A donor in a parabolic dot and a tilted magnetic field

The dot has frequency 2 along an axis at sin²θ = 0.36 to z, and 0.25 across it, and B = 1 lies along z. In effective atomic units and without spin, H = ½(p + A)² + 0.74x² + 0.03125y² + 1.29125z² + 1.89xz − 1/r, with A = (−½y, ½x, 0). Enclose E, the lowest level with even parity under inversion, in the 3D continuum.

Bounds, including intermediate ones, are rounded outwards (lower ones down, upper ones up). Gaps and percentages come from the printed numbers.

Expanded, H = H₀ − 1/r with H₀ = ½p² + 0.865x² + (5/32)y² + 1.29125z² + 1.89xz + ½L_z. Its normal modes have Ω⁶ − 5.125Ω⁴ + 3.0864Ω² − 1/64 = 0, or Ω = 0.07145, 0.8312 and 2.105. So its spectrum in the sector starts at E₀ ≈ 1.504.

By the diamagnetic inequality, 0.31(p + A)² − 1/r ≥ −0.5/0.62. The rest of H is at least 0.841, so E ≥ 0.034. Giving 0.095p² to the attraction puts its level n = 1 at −0.5/0.19. Then H₀ − 0.095p² has Ω⁶ − 4.24625Ω⁴ + 2.1666Ω² − 2.0207e-4 = 0, or Ω = 0.009658, 0.7700 and 1.911, so it's at least 1.345. Together, E ≥ −1.287. From above, the trial function e^(−λr) with nℓ, m = 1s, 0 has ⟨H⟩ = 0.5λ² − λ + 2.3125/λ², and λ = 1.8 gives E ≤ 0.534.

To prove E ≥ ε, show that H − ε has no negative eigenvalue. For a share t of the kinetic energy, write H − ε = [t(p² + λ²)/2 − 1/r] + W. The bracket is diagonal in the Sturmians, which are Coulomb functions with the common exponent λ and ⟨1/r⟩ = 1. Its entries are tλn − 1, with n = radial nodes + ℓ + 1, so only the first few are negative. If W ≥ 0, then W ≥ WP(PWP)⁻¹PW for any projector P (Aronszajn), and with P on a few Sturmians that leaves a finite matrix. For one function φ, with w = ⟨s, Wφ⟩ on each Sturmian s, the determinant changes sign, so that one negative eigenvalue is lifted, if ⟨φ, Wφ⟩ + Σw²/(tλn − 1) < 0. Sturmians left out of a table have w = 0.

Take t = 0.173, λ = 4 and ε = −0.05. Then H₀ − 0.0865p² has Ω⁶ − 4.32488Ω⁴ + 2.24232Ω² − 6.63289e-4 = 0, or Ω = 0.017204, 0.77590 and 1.9294, so it's at least 1.3612. That is at least ε + tλ²/2 = 1.334, so W ≥ 0. For the single Sturmian φ with nℓ, m = 1s, 0, which L_z annihilates,
  Wφ = [3.308/r − 7.95 + 0.865x² + (5/32)y² + 1.29125z² + 1.89xz]φ.
The table has each operator's element between s and φ at λ = 1. By scaling, w is their sum with the weights −7.95/4 = −1.9875, 0.865/4³ ≈ 0.0135156, 0.15625/4³ ≈ 0.00244141, 1.29125/4³ ≈ 0.0201758 and 1.89/4³ ≈ 0.0295313, plus 3.308 for s = φ.
s (nℓ, m) | overlap | x² | y² | z² | xz | w | tλn − 1 | w²/(tλn − 1)
1s, 0 | 1 | 1 | 1 | 1 | 0 | 1.3566 | −0.308 | −5.9752
2s, 0 | −√2/2 | −3√2/2 | −3√2/2 | −3√2/2 | 0 | 1.3287 | 0.384 | 4.5975
3s, 0 | 0 | √3 | √3 | √3 | 0 | 0.062584 | 1.076 | 0.00364
3d, 2 | 0 | 3/2 | −3/2 | 0 | 0 | 0.016611 | 1.076 | 2.56e-4
3d, 1 | 0 | 0 | 0 | 0 | −3/2 | −0.044297 | 1.076 | 0.00182
3d, 0 | 0 | −√6/2 | −√6/2 | √6 | 0 | 0.029877 | 1.076 | 8.30e-4
3d, −1 | 0 | 0 | 0 | 0 | 3/2 | 0.044297 | 1.076 | 0.00182
3d, −2 | 0 | 3/2 | −3/2 | 0 | 0 | 0.016611 | 1.076 | 2.56e-4
4s, 0 | 0 | −1/2 | −1/2 | −1/2 | 0 | −0.018066 | 1.768 | 1.85e-4
4d, 2 | 0 | −√6/4 | √6/4 | 0 | 0 | −0.0067815 | 1.768 | 2.60e-5
4d, 1 | 0 | 0 | 0 | 0 | √6/4 | 0.018084 | 1.768 | 1.85e-4
4d, 0 | 0 | 1/2 | 1/2 | −1 | 0 | −0.012197 | 1.768 | 8.41e-5
4d, −1 | 0 | 0 | 0 | 0 | −√6/4 | −0.018084 | 1.768 | 1.85e-4
4d, −2 | 0 | −√6/4 | √6/4 | 0 | 0 | −0.0067815 | 1.768 | 2.60e-5
The last column and ⟨φ, Wφ⟩ = 1.3566 add up to −0.012 < 0. That lifts the bracket's only negative entry, so E ≥ −0.05.

A mixture φ = Σ c·s does better, at t = 0.19, λ = 3 and ε = 0.09. Then H₀ − 0.095p² has Ω⁶ − 4.24625Ω⁴ + 2.166623Ω² − 2.020729e-4 = 0, or Ω = 0.00965833, 0.770045 and 1.91133, so it's at least 1.3455. That covers ε + tλ²/2 = 0.945. With ⟨X⟩ for ⟨s, Xφ⟩ at λ = 3,
  w = ⟨s, Wφ⟩ = 2.43·n·c − 4.59⟨1⟩ + 0.865⟨x²⟩ + 0.15625⟨y²⟩ + 1.29125⟨z²⟩ + 1.89⟨xz⟩, as L_z annihilates φ.
s (nℓ, m) | c | ⟨1⟩ | ⟨x²⟩ | ⟨y²⟩ | ⟨z²⟩ | ⟨xz⟩ | w | tλn − 1 | w²/(tλn − 1)
1s, 0 | 6 | 2.4714 | 0.37936 | 0.37936 | 0.37936 | 0 | 4.114 | −0.43 | −39.36
2s, 0 | −2 | −2.74755 | −0.989923 | −0.989923 | −0.989923 | 0 | 0.6021 | 0.14 | 2.589
3s, 0 | 0 | 0.8165 | 1.111 | 1.111 | 1.111 | 0 | −1.179 | 0.71 | 1.958
3d, 2 | 0 | 0 | 0.7262 | −0.7262 | 0 | 0 | 0.5147 | 0.71 | 0.3731
3d, 1 | 0 | 0 | 0 | 0 | 0 | −0.7262 | −1.373 | 0.71 | 2.655
3d, 0 | 0 | 0 | −0.59292 | −0.59292 | 1.1858 | 0 | 0.9256 | 0.71 | 1.207
3d, −1 | 0 | 0 | 0 | 0 | 0 | 0.7262 | 1.373 | 0.71 | 2.655
3d, −2 | 0 | 0 | 0.7262 | −0.7262 | 0 | 0 | 0.5147 | 0.71 | 0.3731
4s, 0 | 0 | 0 | −0.5825 | −0.5825 | −0.5825 | 0 | −1.347 | 1.28 | 1.418
4d, 2 | 0 | 0 | −0.5210 | 0.5210 | 0 | 0 | −0.3693 | 1.28 | 0.11
4d, 1 | 0 | 0 | 0 | 0 | 0 | 0.5210 | 0.9847 | 1.28 | 0.7575
4d, 0 | 0 | 0 | 0.4254 | 0.4254 | −0.8508 | 0 | −0.6642 | 1.28 | 0.3447
4d, −1 | 0 | 0 | 0 | 0 | 0 | −0.5210 | −0.9847 | 1.28 | 0.7575
4d, −2 | 0 | 0 | −0.5210 | 0.5210 | 0 | 0 | −0.3693 | 1.28 | 0.11
5s, 0 | 0 | 0 | 0.1171 | 0.1171 | 0.1171 | 0 | 0.2708 | 1.85 | 0.040
5d, 2 | 0 | 0 | 0.1200 | −0.1200 | 0 | 0 | 0.08505 | 1.85 | 0.0039
5d, 1 | 0 | 0 | 0 | 0 | 0 | −0.1200 | −0.2268 | 1.85 | 0.028
5d, 0 | 0 | 0 | −0.09799 | −0.09799 | 0.1960 | 0 | 0.1530 | 1.85 | 0.013
5d, −1 | 0 | 0 | 0 | 0 | 0 | 0.1200 | 0.2268 | 1.85 | 0.028
5d, −2 | 0 | 0 | 0.1200 | −0.1200 | 0 | 0 | 0.08505 | 1.85 | 0.0039
Here Σ cw = 23.48 and the last column sums to −23.94. Their total is negative, so E ≥ 0.09.

Now P takes all Sturmians with n ≤ N. The upper bound is Rayleigh–Ritz's in the same shells, with its own λ, and both are checked in interval arithmetic.
N | functions | λ | t | lower | upper | gap/binding | seconds, given λ
1 | 1 | 4 | 0.173 | −0.05 | 0.54 | 0.49 | 0.03
2 | 2 | 3.5 | 0.181 | 0.235 | 0.44 | 0.17 | 0.03
3 | 8 | 3.5 | 0.178 | 0.265 | 0.323 | 0.048 | 0.03
5 | 29 | 4 | 0.138 | 0.2871 | 0.2933 | 0.0051 | 0.04
7 | 72 | 4 | 0.1377 | 0.28982 | 0.29055 | 6.0e-4 | 0.1
10 | 190 | 4 | 0.1377 | 0.290187 | 0.290237 | 4.1e-5 | 0.5
14 | 504 | 5 | 0.09124 | 0.2902073 | 0.2902091 | 1.5e-6 | 6
With E₀ ≈ 1.50360138, the binding energy obeys 1.2133922 ≤ E₀ − E ≤ 1.2133941, and relative gaps use its lower end. The earlier lower bounds fall short of the best upper one by 21% (diamagnetic inequality), 130% (shared kinetic energy), 28% (one-function projection) and 16% (mixture). For a host like InAs (mass 0.023, permittivity 15) the energy unit is 2.78 meV, so this level lies about 3.37 meV below E₀ at 0.553 T.

Perturbation theory from −1/2 adds 2.3125 at first order, and −19.16 (ℓ = 0) and −12.22 (ℓ = 2) at second order. Its total, −29.6, is below the best lower bound by 2460% of the binding energy.

Keeping only the lowest angular momenta, at N = 10 and the same λ, with t searched afresh:
max ℓ | its weight in ψ at N = 14 (uncertified) | lower | upper
0 | 0.9566 | 0.261 | 0.42
2 | 0.0405 | 0.2880 | 0.304
4 | 0.0026 | 0.28995 | 0.2918
6 | 2.2e-4 | 0.290160 | 0.29040

The best Ritz function's moments (uncertified), with the first trial's in brackets, are ⟨1/r⟩ ≈ 1.52 (1.80), ⟨x²⟩ ≈ 0.347 (0.309), ⟨y²⟩ ≈ 0.433 (0.309), ⟨z²⟩ ≈ 0.299 (0.309), ⟨xz⟩ ≈ −0.119 (0) and ⟨L_z⟩ ≈ −0.0175 (0).

Other levels, bounded the same way:
sector | level | lower | upper | level − E ≥ | ≤
odd ℓ | 1 | 0.9474 | 0.9486 | 0.6571 | 0.6584

The sector's lowest level of H + gz² is concave in g, and its slope is the mean ⟨z²⟩. So the chords between lower bounds at ±g and E ≤ 0.2902091 enclose that mean.
g | lower at g | lower at −g | mean ≥ | ≤
0.009 | 0.2928873 | 0.2875088 | 0.2975 | 0.3001
0.0009 | 0.2904764 | 0.2899357 | 0.2970 | 0.3038
0.00009 | 0.2902340 | 0.2901787 | 0.276 | 0.338